A particle in a convex quadrilateral

The vertices are A(0, 0), B(8, 2), C(4, 3) and D(1, 2). Bound the lowest eigenvalue λ of the continuum −∇² with hard walls.

Bounds are rounded outwards (lower ones down, upper ones up), and mean energies are rounded up. Gaps and errors come from the printed bounds.

Each side has a linear function d that vanishes on it, and a point's distance from it is d/|∇d|.

side | function | length | value at (3, 2) | length/distance
AB | d₁ = 4y − x | 2√17 | 5 | 34/5
BC | d₂ = 16 − x − 4y | √17 | 5 | 17/5
CD | d₃ = x + 5 − 3y | √10 | 2 | 5
DA | d₄ = 2x − y | √5 | 4 | 5/4

The area is S = 10.5, the perimeter P = 17.768, and the last column adds up to Q = 16.450. As 7d₁ + d₂ + 8d₃ = 56, the inradius is R ≤ 56/(7√17 + √17 + 8√10) ≤ 0.9609. With j = 2.4048255… the first zero of J₀, the classical inequalities for convex regions give:

name | inequality | bound
Hersch | λ ≥ (π/2R)² | 2.672
Makai | λ ≥ (πP/4S)² | 1.766
Faber–Krahn | λ ≥ πj²/S | 1.730
Pólya–Szegő | λ ≤ j²Q/2S | 4.531
Pólya | λ ≤ (πP/2S)² | 7.066

Next, |∇ψ|² = (1/10)(∂xψ − 3∂yψ)² + (1/10)(3∂xψ + ∂yψ)². The longest chords in these directions are (8/13)×(1, −3) (between C and (60/13, 15/13)) and (16/7)×(3, 1) (between A and (48/7, 16/7)). On a chord t×v, the squared derivative along v costs at least π²/t², so λ ≥ π²(169/640 + 49/2560) ≥ 2.795.

Barta's bound is the infimum of −∇²φ/φ for a positive φ. With φ = d₁ d₂^0.2 d₃^0.8 d₄^0.2 that ratio is

2.72/d₂² + 1.6/d₃² + 0.8/d₄² + 6/(d₁d₂) + 20.8/(d₁d₃) + 2.4/(d₁d₄) − 3.52/(d₂d₃) − 0.16/(d₂d₄) − 1.6/(d₃d₄).

Exact Bernstein coefficients on 26 triangles show it to be at least 2.18. At (3.8, 2), where d = (4.2, 4.2, 2.8, 5.6), it is 2.187. This bound is below Hersch's.

Crouzeix–Raviart elements prove λ₂ ≥ 4.62, so Temple's bound is mean − variance/(4.62 − mean). The trial states are d₁d₂d₃d₄ times a polynomial. The mean energy and variance below belong to the polynomial that is best for Temple, and Rayleigh's upper bound has its own.

degree | terms | mean | variance | Temple | Rayleigh | gap/Rayleigh | time
0 | 1 | 5.052 | 33.7 | no bound | 5.052 | – | 5 ms
1 | 3 | 3.739 | 5.55 | no bound | 3.675 | – | 6 ms
2 | 6 | 3.489 | 2.68 | 1.119 | 3.443 | 67% | 8 ms
4 | 15 | 3.438 | 1.179 | 2.440 | 3.376 | 28% | 10 ms
6 | 28 | 3.494 | 0.8673 | 2.723 | 3.363 | 19% | 20 ms
8 | 45 | 3.521 | 0.683 | 2.899 | 3.3588 | 14% | 40 ms

Lehmann–Goerisch with 691 quintic finite-element functions gives 3.356579 ≤ λ ≤ 3.356583. Measured from the latter, Temple's error at degree 8 is about 210 times Rayleigh's. At C, with 147.5°, ψ grows as r^1.22, but these polynomials as r².